The order of the levels of a three-quarter-power potential for bottomonium

In the continuum in three dimensions, H = −0.2∇² + V(r), in GeV and GeV⁻¹, for two quarks of mass 5, with V(r) = −0.6/r^(3/4) + 0.3r^(3/4). A level's label starts with its number of radial nodes plus one. In what order do the lowest levels come, and how short a proof does each step have?

Bounds are rounded outwards (lower ones down, upper ones up), and each staircase's heights away from the curve that it bounds, sometimes with an extra margin. Gaps between levels come from the printed numbers.

At a fixed energy ε, w = √r times the radial function obeys w″ = Qw in the variable ln r, with Q = (ℓ + ½)² + 5r²(V − ε). By Sturm's theorem its zeros count the sector's levels below ε, and raising Q can only remove zeros. So a staircase above Q can prove that one level is below ε, and a staircase below Q that the next is above. The table lists consecutive levels from a validated integration, with the running number of states, not counting spin. It then gives the uncertified kinetic energy, the gap to the next level, between the middles of their intervals and relative to the lower one's kinetic energy, a separating ε, and the fewest steps found for the two staircases, with at most 60 each and round radii.

level | E between | states | ⟨T⟩ | gap | ε | steps
1s | −0.0492 and −0.0491 | 1 | 0.385 | 112% | 0.2 | 6 + 3
1p | 0.3824 and 0.3825 | 4 | 0.334 | 36% | 0.42 | 17 + 12
2s | 0.5038 and 0.5039 | 5 | 0.365 | 35% | 0.59 | 15 + 7
1d | 0.6323 and 0.6324 | 10 | 0.345 | 30% | 0.68 | 11 + 13
2p | 0.7362 and 0.7363 | 13 | 0.373 | 23% | 0.8 | 15 + 12
1f | 0.8226 and 0.8227 | 20 | 0.367 | 2.8% | – | none found
3s | 0.8329 and 0.8330 | 21 | 0.402 | 20% | 0.89 | 27 + 27
2d | 0.9145 and 0.9146 | 26 | 0.392 | 17% | 0.96 | 18 + 10
1g | 0.9821 and 0.9822 | 35 | 0.392 | – | – | –

Two of these pairs of staircases are written out below. On a step of height ±k², let a be k times its length in ln r. Then y = w′/w becomes k(y + k tanh a)/(k + y tanh a) for +k², and k(y − k tan a)/(k + y tan a) for −k². A finite first step starts w at y = k, and the last step adds a zero if it's entered with y < −k. A wall is an infinitely high step, which starts w at zero or ends the count. Each row gives the radius where a step ends, its height (proved in interval arithmetic), a, the new y and the zeros so far. The proof itself uses unrounded a and y.

For 2s < 0.59, Q = 0.25 − 3r^(5/4) − 2.95r² + 1.5r^(11/4), and a staircase above Q must give at least two zeros:
r | height | a | y | zeros
0.135 | 0.26 | – | 0.5099 | 0
0.24 | −0.04 | 0.1151 | 0.3760 | 0
0.33 | −0.39 | 0.1989 | 0.2231 | 0
0.43 | −0.75 | 0.2292 | 0.01980 | 0
0.54 | −1.19 | 0.2485 | −0.2558 | 0
0.67 | −1.72 | 0.2829 | −0.6753 | 0
0.83 | −2.39 | 0.3311 | −1.420 | 0
1.6 | −3.26 | 1.185 | 6.264 | 1
1.95 | −7.23 | 0.5319 | 1.974 | 1
2.75 | −8.45 | 0.9993 | −1.238 | 1
3.2 | −6.04 | 0.3725 | −2.737 | 1
3.6 | −2.05 | 0.1686 | −4.419 | 1
4.2 | 7.81 | 0.4308 | −9.173 | 1
5.8 | 62.6 | 2.554 | 9.325 | 2
∞ | wall | – | – | 2

For 1d > 0.59, Q = 6.25 − 3r^(5/4) − 2.95r² + 1.5r^(11/4), and a staircase below Q must give no zeros:
r | height | a | y | zeros
0.98 | 1.91 | – | 1.382 | 0
1.35 | −0.07 | 0.08475 | 0.9417 | 0
1.7 | −1.65 | 0.2961 | 0.4493 | 0
3.2 | −3.05 | 1.105 | −1.999 | 0
3.7 | −0.05 | 0.03246 | −2.828 | 0
4.5 | 5.25 | 0.4485 | −3.877 | 0
∞ | 20.69 | – | k ≈ 4.549 | 0

For 1d < 0.68, Q = 6.25 − 3r^(5/4) − 3.4r² + 1.5r^(11/4), and a staircase above Q must give at least one zero:
r | height | a | y | zeros
0.93 | 6.26 | – | 2.502 | 0
1.3 | 1.8 | 0.4494 | 1.718 | 0
1.6 | −0.57 | 0.1568 | 1.176 | 0
1.9 | −2.38 | 0.2651 | 0.6270 | 0
2.2 | −3.95 | 0.2914 | 0.02826 | 0
3.1 | −5.08 | 0.7730 | −2.144 | 0
3.5 | −2.74 | 0.2009 | −3.370 | 0
3.9 | 1.42 | 0.1290 | −5.048 | 0
4.5 | 11.59 | 0.4872 | −10.64 | 0
6.1 | 67.63 | 2.502 | 9.134 | 1
∞ | wall | – | – | 1

For 2p > 0.68, Q = 2.25 − 3r^(5/4) − 3.4r² + 1.5r^(11/4), and a staircase below Q must give at most one zero:
r | height | a | y | zeros
0.39 | 0.92 | – | 0.9592 | 0
0.55 | 0.09 | 0.1031 | 0.7452 | 0
0.7 | −0.78 | 0.2130 | 0.4686 | 0
0.84 | −1.64 | 0.2335 | 0.1509 | 0
0.99 | −2.59 | 0.2644 | −0.2778 | 0
1.15 | −3.62 | 0.2850 | −0.8726 | 0
1.35 | −4.89 | 0.3546 | −1.981 | 0
1.6 | −6.39 | 0.4295 | −4.895 | 0
3.4 | −9.9 | 2.372 | −0.7353 | 1
3.9 | −7.49 | 0.3755 | −2.029 | 1
4.4 | −2.59 | 0.1941 | −3.118 | 1
5.1 | 5.53 | 0.3472 | −4.187 | 1
∞ | 23.22 | – | k ≈ 4.819 | 1